Certifying the spin gap of a C₁₂H₈ hydrocarbon with two squares and one hexagon in the Pariser–Parr–Pople model

The molecule is C₁₂H₈, with the SMILES C=C1C(=C)C2=C1C1=CC=CC=C21. Its 12 carbons, numbered in that order, have one π orbital each, and the 14 bonds are 1–2–3–4, 5–6–…–12, 2–6, 3–5, 5–12 and 7–12. The Hamiltonian is H = −Σ tᵢⱼhᵢⱼ + U Σ nᵢ↑nᵢ↓ + Σ Vᵢⱼ(nᵢ − 1)(nⱼ − 1), where hᵢⱼ = Σσ (c†ᵢσ cⱼσ + h.c.) hops along a bond. The hopping tᵢⱼ is 2.6 eV on 1–2 and 3–4, 2.2 eV on 2–3, 2–6 and 3–5, and 2.4 eV on the other bonds, with U = 8 eV. The geometry is idealized as flat, with bonds of 1.4 Å, regular rings and radial bonds from the rings. The last sum has each pair of atoms once. At r Å apart, Vᵢⱼ is the screened form U/(2√(1 + 0.6117r²)) rounded to 0.01 eV, which at the shortest distances gives 2.70 eV at 1.40 Å, 2.17 eV at 1.98 Å and 1.87 eV at 2.42 Å.

For 12 π electrons in this finite lattice model, E(S) is the lowest energy with total spin S. Which spin lies lowest, and by how much?

Bounds are rounded outwards (lower ones down, upper ones up). Gaps and ratios come from the rounded numbers.

The Hückel levels are ±6.237, ±4.471, ±2.999, ±2.786, ±2.001 and ±0.481 eV, so 12 free electrons close a shell below a gap of 0.962 eV. Atom by atom, the frontier orbitals are (0.33, 0.06, 0.06, 0.33, −0.44, −0.44, 0.30, 0.20, −0.25, −0.25, 0.20, 0.30) at −0.481 eV and (0.33, −0.06, 0.06, −0.33, 0.44, −0.44, −0.30, 0.20, 0.25, −0.25, −0.20, 0.30) at 0.481 eV. Atoms 1, 3, 6, 8, 10 and 12 form one sublattice, against six in the other, so Ovchinnikov's rule suggests S = 0. The table has the first four of the seven possible spins.

S | multiplets | free electrons | E(S) ≤ (Lanczos vector)
0 | 226,512 | −37.95 | −24.514
1 | 382,239 | −36.99 | −23.807
2 | 196,625 | −32.99 | −21.137
3 | 44,044 | −27.41 | −17.687

The trial states suggest Δ = E(1) − E(0) ≈ 0.707 eV, but a positive lower bound on Δ needs a lower bound on E(1) above −24.514 eV. We minimize ⟨H⟩ over moments for which ⟨A†B⟩ is a positive semidefinite matrix, and verify the dual solution in interval arithmetic. The sector enters as ⟨A†Z⟩ = 0 for Z = Σnᵢ − 12 and the total Sᶻ − S and S⁺, which annihilate a multiplet's top state. Moments are averaged over particle–hole conjugation and the symmetry (1↔4, 2↔3, 5↔6, 7↔12, 8↔11, 9↔10). Rung 0 draws A and B from 1, cᵢσ, nᵢ, nᵢ↑nᵢ↓, cᵢ↑cᵢ↓ and the spins Sᵢ, and each later rung adds a family, all together with adjoints, spin-rotated images and i ↔ j.

rung | added | moments | seconds | E(0) ≥ | E(1) ≥ | Δ ≥ | Δ ≤
0 | – | 171 and 294 | 0.2 | −37.951 | −36.989 | −12.475 | 14.144
1 | nᵢ↓cᵢ↑ on the 12 atoms | 222 and 396 | 0.3 | −27.563 | −26.706 | −2.192 | 3.756
2 | c†ᵢσ cⱼσ′ and cᵢσ cⱼσ′ on the 14 bonds | 553 and 1132 | 2.5 | −26.657 | −25.648 | −1.134 | 2.850
3 | Sᶻᵢcⱼ↑ + S⁻ᵢcⱼ↓ on the 14 bonds | 767 and 1555 | 5.5 | −25.616 | −24.882 | −0.368 | 1.809
4 | nᵢcⱼ↑ on the 14 bonds | 1119 and 2263 | 16 | −25.394 | −24.629 | −0.115 | 1.587
5 | c†ⱼ↓cᵢ↑cᵢ↓ on the 14 bonds | 1609 and 3245 | 34 | −25.275 | −24.520 | −0.006 | 1.468

No rung proves Δ > 0: the last leaves 0.713 eV between the bounds on E(1), which is 1.0 times the expected gap. The differences of each rung's two lower bounds, 0.857, 1.009, 0.734, 0.765 and 0.755 eV from rung 1 on, are only estimates. At rung 3, a rotation-invariant mixture with only ⟨S²⟩ ≥ 2 has 767 moments and gives E(1) ≥ −25.624 eV, a loss of 0.742 eV. Keeping Sᶻ = 1 but dropping the condition on S⁺ gives −24.883 eV, a loss of 0.001 eV.

Some uncertified moments at rung 5, beside the symmetry-averaged trial states', are:

moment | S = 0, optimum | S = 0, trial | S = 1, optimum | S = 1, trial
⟨Sᶻ₁⟩ | 0.000 | 0.000 | 0.142 | 0.132
⟨Sᶻ₂⟩ | 0.000 | 0.000 | −0.011 | −0.036
⟨Sᶻ₅⟩ | 0.000 | 0.000 | 0.195 | 0.242
⟨Sᶻ₇⟩ | 0.000 | 0.000 | 0.075 | 0.080
⟨Sᶻ₈⟩ | 0.000 | 0.000 | 0.041 | 0.028
⟨Sᶻ₉⟩ | 0.000 | 0.000 | 0.058 | 0.055
⟨h₁₂⟩ | 1.511 | 1.578 | 1.409 | 1.504
⟨h₂₃⟩ | 0.602 | 0.535 | 0.621 | 0.536
⟨h₂₆⟩ | 0.760 | 0.691 | 0.828 | 0.789
⟨h₅₆⟩ | 1.033 | 1.198 | 0.640 | 0.555
⟨h₅,₁₂⟩ | 0.720 | 0.550 | 0.911 | 0.907
⟨h₇₈⟩ | 1.216 | 1.283 | 1.094 | 1.078
⟨h₇,₁₂⟩ | 0.903 | 0.972 | 0.819 | 0.839
⟨h₈₉⟩ | 1.158 | 1.117 | 1.243 | 1.295
electrons per orbital at −2.001 | 1.853 | 1.864 | 1.788 | 1.857
electrons per orbital at −0.481 | 1.494 | 1.650 | 1.085 | 1.032
electrons per orbital at 0.481 | 0.506 | 0.350 | 0.915 | 0.968
electrons per orbital at 2.001 | 0.147 | 0.136 | 0.212 | 0.143